Temple and Schur bounds for V₄ as a square with coupled diagonals

Sites 1, 4 are V³⁺ (s = 1); sites 2, 3 are V⁴⁺ (s = 1/2). H = Σ J Sᵢ·Sⱼ over 6 bonds (model values, cm⁻¹):
J = 60 on 1–2, 1–3, 2–3, 2–4
J = 40 on 3–4
J = 26 on 1–4
Bound E(S), the lowest energy of total spin S, and find the ground state's spin.

Bounds are rounded outwards (lower ones down, upper ones up), and the squared elements w and the terms of Schur's sum are rounded up. Errors and differences come from the printed numbers.

With S(…) summing spins, H is H₀ = 60 S₁·S₃ + 26 S(1,3)·S₄ + 60 S(1,3,4)·S₂ plus V = 14 S₃·S₄. If S(1,3) and S(1,3,4) have spins a and b, H₀ has Kambe's levels ε = 17 a(a+1) − 17 b(b+1) + 30 S(S+1) − 131. Also 14 S₃·S₄ ≥ −14×(1/2)×(1 + 1) = −14.

By Weyl, a sector's nth level is at least its nth ε − 14; ρ is this bound for n = 2. Its first Kambe state has ⟨H⟩ = η ≥ E, where each bond of V adds J × projection factors × the dot product of the groups it joins. V's squared elements w to other states follow from 6j symbols, and only nonzero ones are listed. Temple gives E ≥ η − Σw/(ρ − η) if η < ρ. The Schur complement gives E ≥ L if L < ρ and Σ w/(ε − 14 − L) ≤ η − L.

S = 1, 4 multiplets: (a, b) = (1/2, 3/2) at ε = −122, (1/2, 1/2) at −71, (3/2, 3/2) at −71, (3/2, 1/2) at −20.
  η = −122 + 14×(−1/3)×(1/2) = −373/3, between −124.333334 and −124.333333, and ρ = −85.
  To (3/2, 3/2) at −71: w = 14²×5/9 < 108.8889
  Temple: E ≥ −124.333334 − 108.8889/39.333333 ≥ −127.11.
  Schur: L = −126.94 works, as 108.8889/41.94 ≤ 2.596302 ≤ 2.606666.

S = 0, 2 multiplets: (a, b) = (1/2, 1/2) at ε = −131, (3/2, 1/2) at −80.
  η = −131 + 14×(−1/3)×(−1) = −379/3, between −126.334 and −126.333, and ρ = −94.
  To (3/2, 1/2) at −80: w = 14²×2/9 < 43.56
  Temple: E ≥ −126.334 − 43.56/32.333 ≥ −127.69.
  Schur: L = −127.63 works, as 43.56/33.63 ≤ 1.296 ≤ 1.296.

Diagonalization certifies −126.47641 ≤ E(1) ≤ −126.47640. Errors from that upper end, relative to η − E ≈ −124.333333 + 126.4764 = 2.143067, with Schur and Ritz keeping the lowest Kambe states exactly:
  Weyl: ≥ −136 (444%)
  Temple: ≥ −127.11 (30%)
  1 state: ≥ −126.94 (22%), ≤ −124.333333 (100%)
  3 states: ≥ −126.47641 (<0.01%), ≤ −126.47640 (<0.01%)
With the true second level, about −73.52360, in place of ρ, Temple's formula would give −124.333333 − 108.8889/50.809733 ≈ −126.47640, an error of <0.01%.

For other spins Weyl gives E(2) ≥ −50 from (3/2, 5/2), E(3) ≥ 130 from (3/2, 5/2). That leaves S = 0 and 1 open. With every sector diagonalized, E(0) ≤ −127.547 and any other spin has E ≥ −126.47641, so 0 is lowest, by at least 1.07059 cm⁻¹.